¹²⁸Sn in the d5/2–g7/2–s1/2–d3/2–h11/2 shell model with a Gaussian force, spin 0

¹²⁸Sn is modelled as 28 neutrons outside an inert ¹⁰⁰Sn core, in the finite basis of the orbits 1d5/2, 0g7/2, 2s1/2, 1d3/2 and 0h11/2 at ε = 0, 0.2, 2.4, 2.6 and 3 MeV. They interact only through the force v exp(−r₁₂²/(0.6 b)²), for oscillator orbitals of length b, with v = −48 MeV in spin singlets and −12 MeV in triplets. Bound E, the lowest of the 69 levels with spin I = 0 and either parity.

Bounds are rounded outwards (lower ones down, upper ones up). Gaps come from the printed numbers, and each set of other percentages is rounded to sum to 100%, counting any unlisted rest.

Some diagonal elements of the interaction V, in MeV:
s1/2–s1/2, J = 0: −0.86
s1/2–d3/2, J = 1, 2: −0.07, −0.31
s1/2–h11/2, J = 5, 6: −0.21, −0.04
d3/2–d3/2, J = 0, 2: −0.66, −0.18
d3/2–h11/2, J = 4…7: −0.08, −0.10, −0.03, −0.31
h11/2–h11/2, J = 0, 2, 4, 6, 8, 10: −1.20, −0.44, −0.23, −0.16, −0.12, −0.09
Between J = 0 pairs in d5/2, g7/2, s1/2, d3/2, h11/2, V ≈ [−0.95, −0.41, −0.32, −0.69, −0.54; −0.41, −1.10, −0.21, −0.38, −0.88; −0.32, −0.21, −0.86, −0.26, −0.26; −0.69, −0.38, −0.26, −0.66, −0.41; −0.54, −0.88, −0.26, −0.41, −1.20].

Average over all determinants of (d5/2)⁶ (g7/2)⁸ (s1/2)² (d3/2)⁴ (h11/2)⁸. Pair counts times means of the unrounded V are 15·(−0.262) for d5/2–d5/2, 48·(−0.160) for d5/2–g7/2, 12·(−0.225) for d5/2–s1/2, 24·(−0.261) for d5/2–d3/2, 48·(−0.128) for d5/2–h11/2, 28·(−0.213) for g7/2–g7/2, 16·(−0.132) for g7/2–s1/2, 32·(−0.143) for g7/2–d3/2, 64·(−0.219) for g7/2–h11/2, 1·(−0.857) for s1/2–s1/2, 8·(−0.225) for s1/2–d3/2, 16·(−0.118) for s1/2–h11/2, 6·(−0.263) for d3/2–d3/2, 32·(−0.142) for d3/2–h11/2 and 28·(−0.176) for h11/2–h11/2. With Σε = 40.8, this centroid, taken without regard to spin, is −28.18.

H is the sum over 378 pairs of V + (ε₁ + ε₂)/27, whose lowest eigenvalues are at least −2.711 (J = 0⁺), −1.241 (J = 2⁺), −0.846 (J = 0⁺) and −0.757 (J = 4⁺). So E ≥ 378·(−2.711) ≥ −1024.76.

Minimizing ⟨H⟩ over two-body density matrices that obey necessary conditions gives a lower bound. Coupled to good angular momentum, the matrix has 160 entries, with ⟨I²⟩ = 0. D, Q and G require ⟨O†O⟩ ≥ 0 for O = aa, a†a† and a†a, and T1 and T2 require ⟨O†O + OO†⟩ ≥ 0 for a†a†a† and a†a†a, in blocks labelled by the rank and parity of O. Where a row's optimum clearly violates a block not yet imposed, one is named.
conditions | blocks, largest size | E ≥ | gap | violated eigenvalue | time
D | 17, 9 | −699.1758 | 29831% | G(1⁺): −38 | 50 ms
DQ | 34, 9 | −35.5530 | 229% | G(1⁺): −0.45 | 0.1 s
DG | 37, 14 | −30.7684 | 15% | Q(0⁺): −0.22 | 0.2 s
DQG | 54, 14 | −30.4607 | 1.7% | T2(9/2⁻): −0.014 | 0.2 s
+T1 | 81, 37 | −30.4607 | 1.7% | T2(9/2⁻): −0.014 | 2 s
+T2 | 112, 118 | −30.4240 | 0.098% | – | 36 s
From above, seniority 0 (14 states, 20 ms) gives −30.4187 and diagonalization in the better parity sector (1,504 states, 0.8 s) gives −30.4218. So −30.4240 ≤ E ≤ −30.4218 MeV, with the lower bound from the +T2 row, whose own certificate isn't printed. Gaps to that upper bound are shares of 2.2418 MeV, the trial state's gain below the centroid.

In the trial state, the DQG certificate's squares make up its gap of 0.0389 MeV (Q 87%, G 13%). Of its 20 G blocks, these matter most. Listed, from unrounded values, are the lowest eigenvalue at the DQ optimum, the MeV lost if the block is dropped, its squares' value in the trial state, and the main transitions in its leading square (where that is well determined).
block | eigenvalue | loss | value | transitions
(1⁺) | −0.45 | 0.20 | <0.001 | –
(3⁺) | −0.37 | 0.014 | <0.001 | 25% h11/2→h11/2, 23% d5/2→d5/2, 13% s1/2→d5/2
(2⁻) | −0.08 | 0.011 | <0.001 | 97% h11/2→g7/2
(4⁻) | −0.21 | 0.0096 | <0.001 | 40% h11/2→g7/2, 33% h11/2→d3/2, 20% h11/2→d5/2
(3⁻) | −0.10 | 0.0063 | <0.001 | 70% h11/2→d5/2, 27% h11/2→g7/2
(5⁻) | −0.23 | 0.0058 | <0.001 | 38% h11/2→g7/2, 26% h11/2→d5/2, 16% h11/2→s1/2

The orbits' occupations (uncertified), and the number of pairs in the fullest J = 0 state:
optimum | d5/2 | g7/2 | s1/2 | d3/2 | h11/2 | pairs
DQ | 5.70 | 7.72 | 1.55 | 3.26 | 9.77 | 5.05
DQG | 5.95 | 7.92 | 1.91 | 3.78 | 8.44 | 2.19
+T1 | 5.95 | 7.92 | 1.91 | 3.78 | 8.44 | 2.19
+T2 | 5.96 | 7.93 | 1.91 | 3.79 | 8.42 | 2.21
seniority 0 | 5.96 | 7.93 | 1.91 | 3.78 | 8.42 | 2.22
diagonalization | 5.96 | 7.93 | 1.91 | 3.79 | 8.42 | 2.21

With ⟨H⟩ ≤ −30.42 added, the last rung proves that the lowest state has, on average, 5.94 to 5.97 nucleons in d5/2, 7.90 to 7.95 in g7/2, 1.87 to 1.95 in s1/2, 3.73 to 3.84 in d3/2 and 8.35 to 8.50 in h11/2. So d3/2 holds at least 0.16 fewer than the 4 of simple filling.